Exact dimer ground states of a spin-½ chain with two dimers per cell

Each cell n ∈ ℤ has spins aₙ, bₙ, cₙ and dₙ of length ½ (ħ = 1), in that order. With Tₙ = aₙ + bₙ and Uₙ = cₙ + dₙ,

H = D + λV, D = Σₙ [0.5 Tₙ² + 0.5 Uₙ²], V = Σₙ [dₙ·Uₙ₊₁ + 2 aₙ·Uₙ + aₙ₊₁·Uₙ].

Singlets on these dimers have energy 0. Bracket the range −λ₋ ≤ λ ≤ λ₊ in which no state is lower.

Bounds are rounded outwards (lower ones down, upper ones up), but values after ≈ are rounded to the nearest. Percentages come from the printed bounds.

If C is a spin, or a sum of spins, outside a dimer of total spin T, and has length at most ℓ, then −r T²/2 ≤ C·T ≤ ℓ T²/2, with r = 1 for ℓ = ½ and ℓ + 1 otherwise, the triplet being the worst case. H ≥ 0 as long as each dimer's term in D pays for its terms in λV.

For λ > 0, the terms of V, grouped by dimer, obey (dₙ₋₁ + aₙ + aₙ₊₁)·Uₙ + aₙ·Uₙ ≥ −(5/2 + 1) Uₙ²/2, so λ₊ ≥ 2/7. H is also the sum of the translates of

0.5 T₂² + 0.075 U₁² + 0.425 U₂² + λ[d₁·U₂ + 2 a₂·U₂ + a₂·U₁],

which on c₁…d₂ first turns negative at |λ| = 0.6111 for total spin 0, 0.5021 for 1 and 0.8123 for 2 (and no sooner for any other), so λ₊ ≥ 0.502.

Any state with ⟨λV⟩ < 0 wins once |λ| > ⟨D⟩/|⟨V⟩|. Trial states that gained little or nothing are left out. As a product state that repeats every two cells, couple b₁ + c₁ (spin 1) with a₁ to total spin ½, pointing up, so that, for example, ⟨a₁·b₁⟩ = −1/2, ⟨bᶻ₁⟩ = 1/3 and ⟨aᶻ₁⟩ = −1/6; likewise b₂ + c₂ with a₂, pointing up; couple d₁ with d₂ to a singlet, so that ⟨d₁·d₂⟩ = −3/4. Per cell this has ⟨D⟩ = 1 and ⟨V⟩ = −103/72, so λ₊ ≤ 72/103 ≈ 0.6990. The best state of a finite run, with singlets elsewhere, gives λ₊ ≤ 0.6678 on c₁…d₂ (total spin 1), 0.6008 on c₁…b₃ (1), 0.5741 on a₁…b₃ (1) and 0.5633 on c₁…b₄ (1). Matrix-product states of bond dimension χ give λ₊ ≤ 0.6802/1.2137 ≤ 0.5605 (χ = 8), 0.6746/1.2157 ≤ 0.555 (χ = 16) and 0.6519/1.1772 ≤ 0.5538 (χ = 32). The shares printed above for c₁…d₂ are rounded, so its optimized bound below is higher. Sharing each term among its copies in a cluster, equally or optimally, gives these lower bounds on λ₊:

best cluster tried of each length | equal shares | optimized | short of 0.5538 by | time
c₁…d₂ | 0.405 | 0.503 | 9.2% | 0.03 s
b₁…d₂ | 0.405 | 0.503 | 9.2% | 0.03 s
a₁…d₂ | 0.473 | 0.507 | 8.5% | 0.05 s
d₁…d₃ | 0.404 | 0.515 | 7.0% | 0.08 s
c₁…d₃ | 0.446 | 0.531 | 4.1% | 0.1 s
b₁…d₃ | 0.446 | 0.531 | 4.1% | 0.4 s
a₁…d₃ | 0.476 | 0.532 | 3.9% | 3 s

So 0.532 ≤ λ₊ ≤ 0.5538. The lower bound comes from the row a₁…d₃, and the upper from the state with χ = 32, by separate certificates that are not printed.

For λ < 0, the terms of −V, grouped by dimer, obey −(dₙ₋₁ + aₙ + aₙ₊₁)·Uₙ − aₙ·Uₙ ≥ −(3/2 + 1/2) Uₙ²/2, so λ₋ ≥ 1/2. H is also the sum of the translates of

0.5 T₂² + 0.125 U₁² + 0.375 U₂² + λ[d₁·U₂ + 2 a₂·U₂ + a₂·U₁],

which on c₁…d₂ first turns negative at |λ| = 0.7298 for total spin 1, 0.65496 for 2 and 1.0000 for 3 (and no sooner for any other), so λ₋ ≥ 0.654.

As a product state that repeats every cell, point a₁, c₁, d₁ up and b₁ down. Per cell this has ⟨D⟩ = 3/2 and ⟨V⟩ = 2, so λ₋ ≤ 3/4. Matrix-product states give λ₋ ≤ 1.2739/1.9021 ≤ 0.6698 (χ = 4) and 1.2344/1.8538 ≤ 0.6659 (χ = 8). Clusters give these lower bounds on λ₋:

best cluster tried of each length | equal shares | optimized | short of 0.6659 by | time
c₁…d₂ | 0.571 | 0.6549 | 1.7% | 0.02 s
b₁…d₂ | 0.571 | 0.6549 | 1.7% | 0.02 s
a₁…d₂ | 0.650 | 0.6568 | 1.4% | 0.03 s
d₁…d₃ | 0.601 | 0.6595 | 0.96% | 0.05 s
c₁…d₃ | 0.583 | 0.6611 | 0.72% | 0.1 s
b₁…d₃ | 0.583 | 0.6611 | 0.72% | 0.5 s
a₁…d₃ | 0.653 | 0.6619 | 0.60% | 3 s

So 0.6619 ≤ λ₋ ≤ 0.6659. The lower bound comes from the row a₁…d₃, and the upper from the state with χ = 8, by separate certificates that are not printed.